Where are the electrons of U²⁺?

The uranium ion U²⁺ has 90 electrons and a fixed nucleus, with H = Σᵢ(−½∇ᵢ² − 92/rᵢ) + W (continuum, nonrelativistic, atomic units), where W sums 1/rᵢⱼ over 4005 pairs. Let n count the electrons within R of the nucleus. Bound ⟨n⟩ in an exact ground state, of energy E, for R = 0.022, 0.074, 0.2, 0.55 and 2.7 bohr.

Bounds are rounded outwards (lower ones down, upper ones up). The gap and percentages come from the printed numbers.

The Hartree–Fock determinant [Rn] 5f⁴ ⁵I gives E ≤ −25663. So for any number t, a lower bound L on H + tn gives, in the ground state, t⟨n⟩ ≥ L − E ≥ L + 25663. Smearing the 90 electrons to Gaussians of width s lowers their repulsion, and their difference from a screening charge (charges q shaped like exp(−r²/a²)) has a positive Coulomb energy. Dropping that square gives Onsager's inequality W ≥ Σᵢu(rᵢ) − D, with u(r) = maxₛ[Σq erf(r/√(a² + s²))/r − 1/(√(2π)s)] and D = ΣΣqq′/√(π(a² + a′²)). That leaves independent electrons, whose lowest levels we add up. At t = 0, (q, a) = (3.8, 0.023), (15.7, 0.087), (38.1, 0.27), (31, 0.89) gives D ≤ 9883.12 (the unrounded sum of self-energies near 250, 1130, 2145, 431 and cross terms near 748, 603, 149, 2379, 614, 1433). At a few radii, with one term for each Gaussian and the smeared electron's self-energy last, adding the terms as rounded:

r | best s | u(r) | screened charge 92 − ru
0.01 | 0.012 | 157 + 201 + 159 + 39 − 33 = 523 | 86.8
0.03 | 0.017 | 109 + 192 + 158 + 39 − 23 = 475 | 77.8
0.1 | 0.035 | 38.0 + 136.3 + 151.1 + 39.1 − 11.4 = 353.1 | 56.7
0.3 | 0.084 | 12.7 + 52.3 + 110.0 + 37.7 − 4.7 = 208.0 | 29.6
1 | 0.30 | 3.80 + 15.70 + 38.08 + 26.90 − 1.33 = 83.15 | 8.9
3 | 1.2 | 1.27 + 5.23 + 12.69 + 10.29 − 0.33 = 29.15 | 4.6

Lower bounds on the filled levels of −½∇² − 92/r + u are 1s² −3723.81, 2s² −651.72, 2p⁶ −632.55, 3s² −166.44, 3p⁶ −156.58, 3d¹⁰ −137.67, 4s² −43.24, 4p⁶ −38.60, 4d¹⁰ −29.82, 4f¹⁴ −17.59, 5s² −10.28, 5p⁶ −8.43, 5d¹⁰ −5.14, 6s² −2.30, 6p⁶ −1.80, 5f⁴ −1.39, so E ≥ −16201.46 − 9883.12 ≥ −26085. That gap, 422 or 1.6% of the upper bound's size, gets divided by t, so t can't be small, while a large t distorts the atom.

The term tn is a barrier of radius R for t > 0, which bounds the count from below, and a well for t < 0, which bounds it from above. The screening is refitted each time. The table has the best t tried from a round series, and, if that gives information, a smaller and a larger one.

R | t | L | count
0.022 | 1000 | −24169 | ≥ 1.4
0.022 | 2000 | −22485 | ≥ 1.5
0.022 | 5000 | −19259 | ≥ 1.2
0.022 | −700 | −27573 | ≤ 2.8
0.022 | −1500 | −29448 | ≤ 2.6
0.022 | −3000 | −33654 | ≤ 2.7
0.074 | 150 | −24641 | ≥ 6.8
0.074 | 300 | −23319 | ≥ 7.8
0.074 | 700 | −20526 | ≥ 7.3
0.074 | −150 | −27663 | ≤ 13.4
0.074 | −300 | −29395 | ≤ 12.5
0.074 | −700 | −34910 | ≤ 13.3
0.2 | 70 | −24167 | ≥ 21.3
0.2 | 150 | −22236 | ≥ 22.8
0.2 | 300 | −19772 | ≥ 19.6
0.2 | −50 | −27594 | ≤ 38.7
0.2 | −100 | −29263 | ≤ 36.0
0.2 | −200 | −33103 | ≤ 37.2
0.55 | 20 | −24913 | ≥ 37.5
0.55 | 50 | −23400 | ≥ 45.2
0.55 | 100 | −21581 | ≥ 40.8
0.55 | −20 | −27329 | ≤ 83.3
0.55 | −50 | −29432 | ≤ 75.4
0.55 | −100 | −33610 | ≤ 79.5
2.7 | 20 | −24565 | ≥ 54.9
2.7 | 50 | −22743 | ≥ 58.4
2.7 | 100 | −20375 | ≥ 52.8
2.7 | −700 | −89083 | ≤ 90.6 (no information)

For the barrier of height 150 and radius 0.2, (q, a) = (3, 0.021), (10.2, 0.07), (40.7, 0.29), (34.7, 0.9) gives D ≤ 8351.17 and, per electron, the lower bounds 1s² −3634.56, 2s² −552.85, 2p⁶ −535.85, 3s² −111.68, 3p⁶ −97.06, 3d¹⁰ −67.09, 4s² −33.82, 4p⁶ −28.84, 4d¹⁰ −19.59, 4f¹⁴ −19.07, 5s² −8.47, 5p⁶ −6.69, 5d¹⁰ −3.71, 6s² −2.01, 5f¹⁰ −1.60, so H + tn ≥ −13884.30 − 8351.17 ≥ −22236. Hence ⟨n⟩ ≥ (−22236 + 25663)/150 ≥ 22.8. Keeping the screening of t = 0 would give only 21.1.

For the well of depth 100 and radius 0.2, (q, a) = (4.1, 0.024), (17.5, 0.093), (34.7, 0.22), (32.1, 0.79) gives D ≤ 11251.49 and, per electron, the lower bounds 1s² −3782.42, 2s² −714.01, 2p⁶ −693.76, 3s² −217.93, 3p⁶ −211.11, 3d¹⁰ −197.68, 4s² −42.90, 4p⁶ −37.98, 4f¹⁴ −30.94, 4d¹⁰ −29.69, 5s² −9.38, 5p⁶ −7.57, 5d¹⁰ −4.64, 6s² −2.17, 6p⁶ −1.73, 5f⁴ −1.71, so H + tn ≥ −18010.62 − 11251.49 ≥ −29263. Hence ⟨n⟩ ≤ (−29263 + 25663)/(−100) ≤ 36.0. Keeping the screening of t = 0 would give only 37.5.

Taking the best rows, and that the count lies between 0 and 90:

R | subshells with ⟨r⟩ < R | determinant's count | certified count | enclosed charge 92 − ⟨n⟩
0.022 | 1s | 2.0 | 1.5 to 2.6 | 89.4 to 90.5
0.074 | 1s 2s 2p | 10.0 | 7.8 to 12.5 | 79.5 to 84.2
0.2 | 1s 2s 2p 3s 3p 3d | 28.5 | 22.8 to 36.0 | 56.0 to 69.2
0.55 | 1s 2s 2p 3s 3p 3d 4s 4p 4d 4f | 59.8 | 45.2 to 75.4 | 16.6 to 46.8
2.7 | 1s 2s 2p 3s 3p 3d 4s 4p 4d 4f 5s 5p 5d 5f 6s 6p | 89.0 | 58.4 to 90.0 | 2.0 to 33.6

The intervals span 55%, 47%, 46%, 51% and 36% of the determinant's counts. On average at most 31.6 electrons lie beyond 2.7 bohr.